Exactly solvable pieces for the SU(3) Heisenberg model on a bond-depleted body-centred cubic lattice, J = (1, 1/2)

SU(3) spins, each with three colours, sit on an infinite body-centred cubic lattice with 1/4 of its bonds removed. Its 3D cell has four sites (A1, A2, B1, B2), and B1(0,−1,0) is B1 shifted by (0,−1,0) cells. Each cell's twelve bonds form two symmetry classes:
class 1, J₁ = 1: A1–B1, A1–B1(0,−1,0), A1–B1(0,0,1), A1–B1(−1,−1,0), A2–B2, A2–B2(0,1,0), A2–B2(0,0,−1), A2–B2(1,1,0) (making separate nets)
class 2, J₂ = 1/2: A1–A2, A1–A2(1,0,0), A1–A2(0,−1,0), A1–A2(0,−1,−1) (making a connected net)
H = Σ J Pᵢⱼ counts each bond once, and Pᵢⱼ swaps two sites' colours. Bound the ground-state energy per site, e.

Decimal bounds are rounded outwards (lower ones down, upper ones up). Gaps and percentages come from the printed numbers.

Let pₖ be the mean of ⟨P⟩ over class k. The classes have 2 and 1 bonds per site, so e = 2p₁ + (1/2)p₂. An operator inequality on a small piece, averaged over its symmetry copies, constrains p₁ and p₂ in any state. Minimizing e under such constraints gives a lower bound. A piece's sites are numbered as listed. The sum C of all swaps within a set equals Σ (column − row) over the boxes of its Young diagram, which has at most three rows, and subsets' diagrams combine by the Littlewood–Richardson rule. Diagrams are given by row lengths, in the order of the C terms.

Single bonds allow −1 ≤ p₁, p₂ ≤ 1, so e ≥ −5/2, with the optimum p = (−1, −1).

Stars.
(a) On the four-arm star {A1, B1, B1(0,−1,0), B1(0,0,1), B1(−1,−1,0)}, P₁₂+P₁₃+P₁₄+P₁₅ = C(1…5) − C(2…5) has minimum −2, at [2,2,1] [2,2] (C = −2, 0) and [3,1,1] [3,1] (C = 0, 2), and next −1, at [4,1] [4] (C = 5, 6). Its four bonds of class 1 give 4p₁ ≥ −2, which the last optimum's −4 violates.
(b) On the eight-arm star {A1, A2, B1, A2(1,0,0), A2(0,−1,0), B1(0,−1,0), B1(0,0,1), A2(0,−1,−1), B1(−1,−1,0)}, P₁₂+P₁₃+P₁₄+P₁₅+P₁₆+P₁₇+P₁₈+P₁₉ = C(1…9) − C(2…9) has minimum −2, at [4,4,1] [4,4] (C = 6, 8), [5,3,1] [5,3] (C = 8, 10), [6,2,1] [6,2] (C = 12, 14) and others, and next −1. Its bonds 1–3, 1–6, 1–7, 1–9 (class 1) and 1–2, 1–4, 1–5, 1–8 (class 2) give 4p₁ + 4p₂ ≥ −2, which the last optimum's −8 violates.
By (a) and (b), e = (3/8)(4p₁) + (1/8)(4p₁ + 4p₂) ≥ −3/4 − 1/4 = −1, now at p = (−1/2, 0).

Complete multipartite pieces.
(c) On the square {A1, B2, A2, A2(0,−1,0)} (opposite corners first), P₁₃+P₁₄+P₂₃+P₂₄ = C(1…4) − C(3,4) − C(1,2) has minimum −2, at [2,1,1] [2] [1,1] (C = −2, 1, −1) and [2,2] [2] [2] (C = 0, 1, 1), up to swapping like groups of sites, and next 0, for example at [2,1,1] [1,1] [1,1] (C = −2, −1, −1). Its bonds 2–3, 2–4 (class 1) and 1–3, 1–4 (class 2) give 2p₁ + 2p₂ ≥ −2, which the last optimum's −1 satisfies.
They gain nothing, as p = (−1/2, 0) still satisfies the one inequality kept for these pieces.

Trial states give upper bounds.
A group of n sites, antisymmetrized in n colours, has P = −1 inside. Between groups of n and m sites with s colours in common, ⟨P⟩ = s/(nm).
Colour {A1, B1(0,0,1)} with 1,2, {A2, B2(0,0,−1)} with 2,3, {B1, A1(0,0,−1)} with 1,3 and {B2, A2(0,0,1)} with 1,2, and repeat by (1,0,0), (0,1,2) and (0,1,0). Then p₁ = (4 × (−1) + 12 × 1/4)/16 = −1/16 and p₂ = (7 × 1/4 + 1/2)/8 = 9/32, so e ≤ 1/64 < 0.0157.
Colour {A1, A1(0,0,1), B1(0,0,1)} with 1,2,3, {A2, B2(1,1,0), A2(1,1,1)} with 1,2,3, {B1, A1(0,0,−1), B1(0,0,−1)} with 1,2,3 and {B2, A2(0,0,1), B2(0,1,1)} with 1,2,3, and repeat by (1,2,1), (1,1,−1) and (1,0,0). Then p₁ = (8 × (−1) + 16 × 1/3)/24 = −1/9 and p₂ = 1/3, so e ≤ −1/18 < −0.0555.
Random colours have e = 5/6, and the second state gains 8/9 on that.

Each row keeps the pieces above it, except in the last column. Gaps run from the exact fractions above to the −1/18 of the second state, relative to that gain.
pieces added | inequalities kept for these pieces (the strongest for each left side) | e ≥ | gap | e ≥ from these and single bonds
single bonds | 4 | −2.5000 | 275% | −2.5000
stars | 7 | −1.0000 | 106% | −1.0000
complete multipartite pieces | 1 | −1.0000 | 106% | −2.0000
The last column also rests on:
  for complete multipartite pieces, e = (3/2)p₁ + (1/4)(2p₁ + 2p₂) ≥ −3/2 − 1/2 = −2
Of the inequalities kept in all rows together, five aren't printed above, as no bound in the table needs them.

So −1.0000 ≤ e ≤ −0.0555. The second state leaves slack 14/9 in (a) and 26/9 in (b). Multiplied by 3/8 and 1/8, that is 62% and 38% of the gap of 17/18. With e ≤ −1/18, the inequalities above force −0.500 ≤ p₁ ≤ 0.130; p₂ ≥ −0.630.

With unweighted pieces alone, the bound depends on the number of colours as follows:
colours | inequalities that decide | e ≥
2 | 4p₁ ≥ −1 (four-arm star); 4p₁ + 4p₂ ≥ −1 (eight-arm star) | −1/2
3 | 4p₁ ≥ −2 (four-arm star); 4p₁ + 4p₂ ≥ −2 (eight-arm star) | −1
4 | 4p₁ ≥ −3 (four-arm star); 4p₁ + 4p₂ ≥ −3 (eight-arm star) | −3/2
5 | p₁ ≥ −1 (bond); 4p₁ + 4p₂ ≥ −4 (eight-arm star) | −2
6 | p₁ ≥ −1 (bond); 4p₁ + 4p₂ ≥ −5 (eight-arm star) | −17/8
8 | p₁ ≥ −1 (bond); 4p₁ + 4p₂ ≥ −7 (eight-arm star) | −19/8